Temple's inequality for a quartic potential on the line

(a) A particle on the line has H = −d²/dx² + V with V = 9x⁴ (ħ²/2m = 1). E₀ is its lowest energy. Enclose E₀ from the mean and variance of H in simple states, with a proved bound on the next level.
(b) E₀ is its lowest energy among odd states. The rest is as in (a).

Bounds are rounded outwards (lower ones down, upper ones up), and energy variances are rounded up. Gaps and percentages come from the rounded numbers as printed.

(a) The ground state has no node, so work among even states. By symmetry all formulas are written for x > 0.

Let E₁ be the next level in this sector. The harmonic potential V₀ = 16x² has levels eₙ = 4(4n + 1). Since
  V − V₀ + 64/9 = 9x⁴ − 16x² + 64/9 = 9(x² − 8/9)² ≥ 0
min–max gives E₁ ≥ 20 − 64/9 = 116/9.

If E₁ ≥ ρ, then (H − E₀)(H − ρ) ≥ 0, so a state of mean energy η < ρ and variance σ² gives Temple's bounds η − σ²/(ρ − η) ≤ E₀ ≤ η. Take ρ = 116/9.

For ψ = φ = e^(−3x²/2), (H − 3)ψ = (9x⁴ − 9x²)φ. Averaging over the normalized φ², ⟨xⁿ⁺²⟩/⟨xⁿ⟩ = (n + 1)/6, so ⟨x²⟩ = 1/6, ⟨x⁴⟩ = 1/12, ⟨x⁶⟩ = 5/72 and ⟨x⁸⟩ = 35/432. Then
  (ψ, (H − 3)ψ) = ⟨9x⁴ − 9x²⟩ = 3/4 − 3/2 = −3/4
  ‖(H − 3)ψ‖² = ⟨81x⁸ − 162x⁶ + 81x⁴⟩ = 105/16 − 45/4 + 27/4 = 33/16
so η = 3 − 3/4 = 9/4 and σ² = 33/16 − (3/4)² = 3/2. Thus E₀ ≥ 9/4 − (3/2)/(116/9 − 9/4) = 3231/1532 > 2.1090.

For ψ = (1 + 9x²/8)φ with φ = e^(−9x²/4), (H − 2)ψ = (81x⁶/8 − 441x⁴/32 + 45x²/16 + 1/4)φ. Averaging over the normalized φ², ⟨xⁿ⁺²⟩/⟨xⁿ⟩ = (n + 1)/9, so ⟨x²⟩ = 1/9, ⟨x⁴⟩ = 1/27, ⟨x⁶⟩ = 5/243, ⟨x⁸⟩ = 35/2187, ⟨x¹⁰⟩ = 35/2187 and ⟨x¹²⟩ = 385/19683. Then
  ‖ψ‖² = ⟨81x⁴/64 + 9x²/4 + 1⟩ = 3/64 + 1/4 + 1 = 83/64
  (ψ, (H − 2)ψ) = ⟨729x⁸/64 − 1377x⁶/256 − 1359x⁴/128 + 99x²/32 + 1/4⟩ = 35/192 − 85/768 − 151/384 + 11/32 + 1/4 = 209/768
  ‖(H − 2)ψ‖² = ⟨6561x¹²/64 − 35721x¹⁰/128 + 252801x⁸/1024 − 18549x⁶/256 + 261x⁴/256 + 45x²/32 + 1/16⟩ = 385/192 − 1715/384 + 109235/27648 − 1145/768 + 29/768 + 5/32 + 1/16 = 7067/27648
so η = 2 + (209/768)/(83/64) = 2201/996 and σ² = (7067/27648)/(83/64) − (209/996)² < 0.154. Thus E₀ ≥ 2201/996 − 0.154/(116/9 − 2201/996) > 2.1954.

So 2.1954 ≤ E₀ ≤ 2.2099, a gap of 0.66% of the zero-point energy. Numerically (uncertified) E₀ ≈ 2.20564. On the same scale the lower bounds 2.1090 and 2.1954 miss it by 4.4% and 0.46%, and the upper bounds 2.2500 and 2.2099 by 2.0% and 0.19%. By Eckart's inequality the last state has a squared overlap of at least (ρ − η)/(ρ − E₀) ≥ (31909/2988)/(116/9 − 2.1954) ≥ 0.9986 with the true one.

(b) Writing ψ = xf(|x|) makes f a radial function in 3 dimensions, with ∇²f = f″ + 2f′/x and weight x². Below, x stands for |x|.

The harmonic potential V₀ = 16x² has levels eₙ = 4(4n + 3). Since
  V − V₀ + 64/9 = 9x⁴ − 16x² + 64/9 = 9(x² − 8/9)² ≥ 0
min–max gives E₁ ≥ 28 − 64/9 = 188/9.

Take ρ = 188/9.

For f = φ = e^(−2x²), (H − 12)f = (9x⁴ − 16x²)φ. Averaging over the normalized φ², ⟨xⁿ⁺²⟩/⟨xⁿ⟩ = (n + 3)/8, so ⟨x²⟩ = 3/8, ⟨x⁴⟩ = 15/64, ⟨x⁶⟩ = 105/512 and ⟨x⁸⟩ = 945/4096. Then
  (f, (H − 12)f) = ⟨9x⁴ − 16x²⟩ = 135/64 − 6 = −249/64
  ‖(H − 12)f‖² = ⟨81x⁸ − 288x⁶ + 256x⁴⟩ = 76545/4096 − 945/16 + 60 = 80385/4096
so η = 12 − 249/64 = 519/64 and σ² = 80385/4096 − (249/64)² = 1149/256. Thus E₀ ≥ 519/64 − (1149/256)/(188/9 − 519/64) > 7.75.

So 7.75 ≤ E₀ ≤ 8.11, a gap of 4.6% of the height above the bottom of the well. Numerically (uncertified) E₀ ≈ 7.904. On the same scale the lower bound misses it by 1.9%, and the upper by 2.6%. By Eckart's inequality this state has a squared overlap of at least (ρ − η)/(ρ − E₀) ≥ (7361/576)/(188/9 − 7.75) ≥ 0.972 with the true one.